The equation of state of the extended Hubbard model on a chain with four-rings and four sites per cell

Spin-½ electrons move on an infinite one-dimensional lattice with sites A, B, C and D in each cell. Each cell's bonds, with the far end's cell offset in brackets, are of five types:
  α: A–B, C–D(1)
  β: A–D
  γ: B–C
  δ: A–D(1)
  ζ: D–A(1)
Coordination numbers are 4 for A and D, and 2 for B and C.

  H = Σ_bonds [−t T_ij + V n_i n_j] + Σ_sites U d_i,

with T_ij = Σ_σ (c†_iσ c_jσ + h.c.), n_i = n_i↑ + n_i↓ and d_i = n_i↑ n_i↓. Here t = 1, V = 1.5 and U = 4. Let e(n) be the ground-state energy per site at n electrons per site. What do bounds on it prove about the chemical potential, the charge gap at n = 3/4 and phase separation?

Bounds are rounded outwards (lower ones down, upper ones up), and the lines' intercepts down. Percentages come from the printed numbers.

Lower bounds come from Anderson's argument. In a symmetry-averaged state equivalent terms have equal means, so one cell of H − μ Σ n_i has the same mean as any cluster operator h with the same total coefficient for each type of term. That mean is at least the lowest level of h over all particle numbers, or the sum of these if several clusters share h. The equivalent sites are A ~ D and B ~ C. The coefficients are optimized on the sites A0 B0 C0 D1 (I) and A0 D0 A1 D1 (II), and then on D0 A1 B1 C1 D1 A2 D2 A3, there with T_ij and S_i·S_j allowed on further pairs (S_i the spin at i), in 7 s a point. Sites are named by position, so B1 is site B of cell 1. Upper bounds are from matrix-product states of bond dimension up to 56. The gap between the two is given relative to the energy that the upper bound gains over uncorrelated sites, filled at random so as to minimize just the on-site terms.

At n = 3/4, with sites numbered from 1 as listed, the coefficients on four sites, at μ = 3.16, round to
  h on I = −2(T_12 + T_34)/2 − T_23 − 0.75 T_14 + 3.04(d_1 + d_4)/2 + 8(d_2 + d_3)/2 + 3(n_1 n_2 + n_3 n_4)/2 + 1.5 n_2 n_3 + 0.6 n_1 n_4 − 2.04(n_1 + n_4)/2 − 6.32(n_2 + n_3)/2.
  h on II = −(T_12 + T_34)/2 − 0.25 T_14 − T_23 + 1.66(d_1 + d_4)/2 + 3.3(d_2 + d_3)/2 + 1.5(n_1 n_2 + n_3 n_4)/2 + 0.9 n_1 n_4 + 1.5 n_2 n_3 − 2.23(n_1 + n_4)/2 − 2.05(n_2 + n_3)/2.
With 0, 1, 2, … electrons the lowest levels are about 0.00, −4.52, −7.257, −7.287, −6.33, −3.61, 0.10, 6.52, 14.72 on I; 0.00, −2.29, −3.730, −3.732, −3.30, −1.41, 1.05, 5.79, 12.00 on II. The proved minima give e ≥ [−7.2866 − 3.7321 + 3.16 × 3]/4 ≥ −0.385.

The table's other lower bounds, including all those on 8 sites, come from separate certificates that are not shown. Unless stated otherwise, what follows uses the better lower bound in each row. Each certificate holds at every density, as a line of slope μ below e(n).
n | lower bound, 4 sites | lower bound, 8 sites | upper bound | uncorrelated sites | gap | the better bound's line
1/4 | −0.752 | −0.660 | −0.565 | 0.141 | 13% | −0.361 − 1.196n
1/2 | −1.057 | −0.665 | −0.630 | 0.563 | 2.9% | −1.359 + 1.387n
3/4 | −0.385 | −0.088 | 0.005 | 1.266 | 7.4% | −2.635 + 3.395n
1 | 0.755 | 1.070 | 1.192 | 2.250 | 12% | −4.787 + 5.857n
5/4 | 2.567 | 2.890 | 3.003 | 4.516 | 7.5% | −7.987 + 8.701n
3/2 | 5.001 | 5.323 | 5.458 | 7.063 | 8.4% | −11.527 + 11.233n
7/4 | 8.416 | 8.574 | 8.657 | 9.891 | 6.7% | −17.755 + 15.045n
Exactly, e(0) = 0 and e(2) = 13.

Since e is convex, its slopes on either side of n lie between those of any chords to a lower and a higher density. The best chords give:
  n = 1/4: μ ≥ (−0.660 − 0)/0.25 ≥ −2.64 and μ ≤ (−0.630 + 0.660)/0.25 ≤ 0.12
  n = 1/2: μ ≥ (−0.665 + 0.565)/0.25 ≥ −0.40 and μ ≤ (0.005 + 0.665)/0.25 ≤ 2.68
  n = 3/4: μ ≥ (−0.088 + 0.630)/0.25 ≥ 2.16 and μ ≤ (1.192 + 0.088)/0.25 ≤ 5.12
  n = 1: μ ≥ (1.070 − 0.005)/0.25 ≥ 4.26 and μ ≤ (3.003 − 1.070)/0.25 ≤ 7.74
  n = 5/4: μ ≥ (2.890 − 1.192)/0.25 ≥ 6.79 and μ ≤ (5.458 − 2.890)/0.25 ≤ 10.28
  n = 3/2: μ ≥ (5.323 − 3.003)/0.25 ≥ 9.28 and μ ≤ (8.657 − 5.323)/0.25 ≤ 13.34
  n = 7/4: μ ≥ (8.574 − 5.458)/0.25 ≥ 12.46 and μ ≤ (13 − 8.574)/0.25 ≤ 17.71
The charge gap at n = 3/4, the jump of the slope, is at most 5.12 − 2.16 = 2.96. Chords cannot show that it is positive.

If two densities coexist, e is linear between them. That rules out these pairs, and any that enclose them:
  0 and 1/2: mixed with weights 1/2 and 1/2, they have energy at least −0.333, but e(1/4) ≤ −0.565;
  1/4 and 3/4: mixed with weights 1/2 and 1/2, they have energy at least −0.374, but e(1/2) ≤ −0.630;
  1/2 and 1: mixed with weights 1/2 and 1/2, they have energy at least 0.202, but e(3/4) ≤ 0.005;
  3/4 and 5/4: mixed with weights 1/2 and 1/2, they have energy at least 1.401, but e(1) ≤ 1.192;
  1 and 3/2: mixed with weights 1/2 and 1/2, they have energy at least 3.196, but e(5/4) ≤ 3.003;
  5/4 and 7/4: mixed with weights 1/2 and 1/2, they have energy at least 5.732, but e(3/2) ≤ 5.458;
  3/2 and 2: mixed with weights 1/2 and 1/2, they have energy at least 9.161, but e(7/4) ≤ 8.657.

At a given μ the density minimizes e − μn. A line a + sn and a trial value Φ of e − μn then require a + (s − μ)n ≤ Φ.
  At μ = 2 the state with n = 1/2 reaches −1.630, so n ≥ (−1.630 + 1.359)/(1.387 − 2) ≥ 0.44 and n ≤ (−1.630 + 2.635)/(3.395 − 2) ≤ 0.73.
  At μ = 5.5 the state with n = 1 reaches −4.308, so n ≥ (−4.308 + 2.635)/(3.395 − 5.5) ≥ 0.79 and n ≤ (−4.308 + 7.987)/(8.701 − 5.5) ≤ 1.15.
  At μ = 8.5 the state with n = 5/4 reaches −7.622, so n ≥ (−7.622 + 4.787)/(5.857 − 8.5) ≥ 1.07 and n ≤ (−7.622 + 11.527)/(11.233 − 8.5) ≤ 1.43.
  At μ = 12 the state with n = 3/2 reaches −12.542, so n ≥ (−12.542 + 7.987)/(8.701 − 12) ≥ 1.38 and n ≤ (−12.542 + 17.755)/(15.045 − 12) ≤ 1.72.